Is the ground state in a magnetic field rotationally symmetric?

(a) A particle in the plane has H = −∇² − BL + B²r²/4 + v, with L its angular momentum, B = 10 and v = 2r² + 1/r. Let E(m) be its lowest energy with L = m. Without a field the ground state has m = 0. Prove or refute that it still has.
(b) As in (a), with v = 2r² + 2/r.
(c) As in (a), with v = 2r² + 16/r.

Bounds are rounded outwards (lower ones down, upper ones up). Differences and percentages come from the rounded numbers as printed.

(a) For ψ = rᵐe^(imθ)f(r) with m ≥ 0, f is a radial function in 2m + 2 dimensions with V = v + B²r²/4 − mB, and E(−m) = E(m) + 2mB.

For m = 2, V = 27r² − 20 + 1/r. The state f = e^(−a²r²/2) has ⟨rⁿ⁺²⟩/⟨rⁿ⟩ = (n + 6)/(2a²) and ⟨r⟩ = 15√π/(16a), and kinetic energy 3a². So ⟨H⟩ = 3a² + 81/a² − 20 + 3√π·a/8, which has a minimum near a = 2.25, and a = 7/3 gives E(2) ≤ 49/3 + 729/49 − 20 + 7√π/8 = 1648/147 + 7√π/8 < 12.77.

For m = 0, V = 27r² + 1/r. For real W(r), integrating ‖ψ′ + Wψ‖² by parts gives H = A†A + U, with A = d/dr + W and U = V + div W − W², where div W = W′ + W/r (it is enough to treat ψ that vanish near r = 0). As A†A ≥ 0, E(0) ≥ inf U, and a number lies under U if the difference can be written with no negative term. With W = br + a, U = (27 − b²)r² − 2abr + 2b − a² + (a + 1)/r, and inf U is largest near a = −0.433 and b = 5.20. For W = 5r − 1/3,
  div W = 10 − 1/(3r) and W² = 25r² − 10r/3 + 1/9
  U = 2r² + 10r/3 + 89/9 + 2/(3r)
  r(U − 79/6) = 2r³ + 10r²/3 − 59r/18 + 2/3 = 2r(r − 1/3)² + (14/3)(r − 3/8)² + 1/96 ≥ 0
so E(0) ≥ 79/6 > 13.16.

So the claim is false. Uncertified, the levels for m = 0 to 4 are 14.120, 12.773, 12.681, 12.826 and 13.063. The proved E(0) − E(2) ≥ 13.16 − 12.77 = 0.39 is 27% of the numerical difference.

(b) For m = 3, V = 27r² − 30 + 2/r. The state f = e^(−a²r²/2) has ⟨rⁿ⁺²⟩/⟨rⁿ⟩ = (n + 8)/(2a²) and ⟨r⟩ = 35√π/(32a), and kinetic energy 4a². So ⟨H⟩ = 4a² + 108/a² − 30 + 5√π·a/8, which has a minimum near a = 2.25, and a = 7/3 gives E(3) ≤ 196/9 + 972/49 − 30 + 35√π/24 < 14.20.

For m = 0, V = 27r² + 2/r. With W = ar, U = (27 − a²)r² + 2a + 2/r, and inf U is largest near a = 4.26. For W = 4r,
  div W = 8 and W² = 16r²
  U = 11r² + 8 + 2/r
  r(U − 117/8) = 11r³ − 53r/8 + 2 = 11r(r − 1/2)² + 11(r − 75/176)² + 7/2816 ≥ 0
so E(0) ≥ 117/8 > 14.62.

So the claim is false. Uncertified, the levels for m = 0 to 5 are 17.340, 14.701, 14.164, 14.073, 14.158 and 14.334. The proved E(0) − E(3) ≥ 14.62 − 14.2 = 0.42 is 13% of the numerical difference.

(c) For m = 5, V = 27r² − 50 + 16/r. The state f = e^(−a²r²/2) has ⟨rⁿ⁺²⟩/⟨rⁿ⟩ = (n + 12)/(2a²) and ⟨r⟩ = 693√π/(512a), and kinetic energy 6a². So ⟨H⟩ = 6a² + 162/a² − 50 + 63√π·a/16, which has a minimum near a = 2.15, and a = 9/4 gives E(5) ≤ 243/8 + 32 − 50 + 567√π/64 = 99/8 + 567√π/64 < 28.08.

For m = 0, V = 27r² + 16/r. With W = ar, U = (27 − a²)r² + 2a + 16/r, and inf U is largest near a = 2.02. For W = 2r,
  div W = 4 and W² = 4r²
  U = 23r² + 4 + 16/r
  r(U − 38) = 23r³ − 34r + 16 = (r − 2/3)²(23r + 143/12) + (75/4)(r − 34/45)² ≥ 0
so E(0) ≥ 38.

So the claim is false. Uncertified, the levels for m = 0 to 5 are 44.842, 37.283, 33.063, 30.517, 28.864 and 27.739. The proved E(0) − E(5) ≥ 38 − 28.08 = 9.92 is 58% of the numerical difference.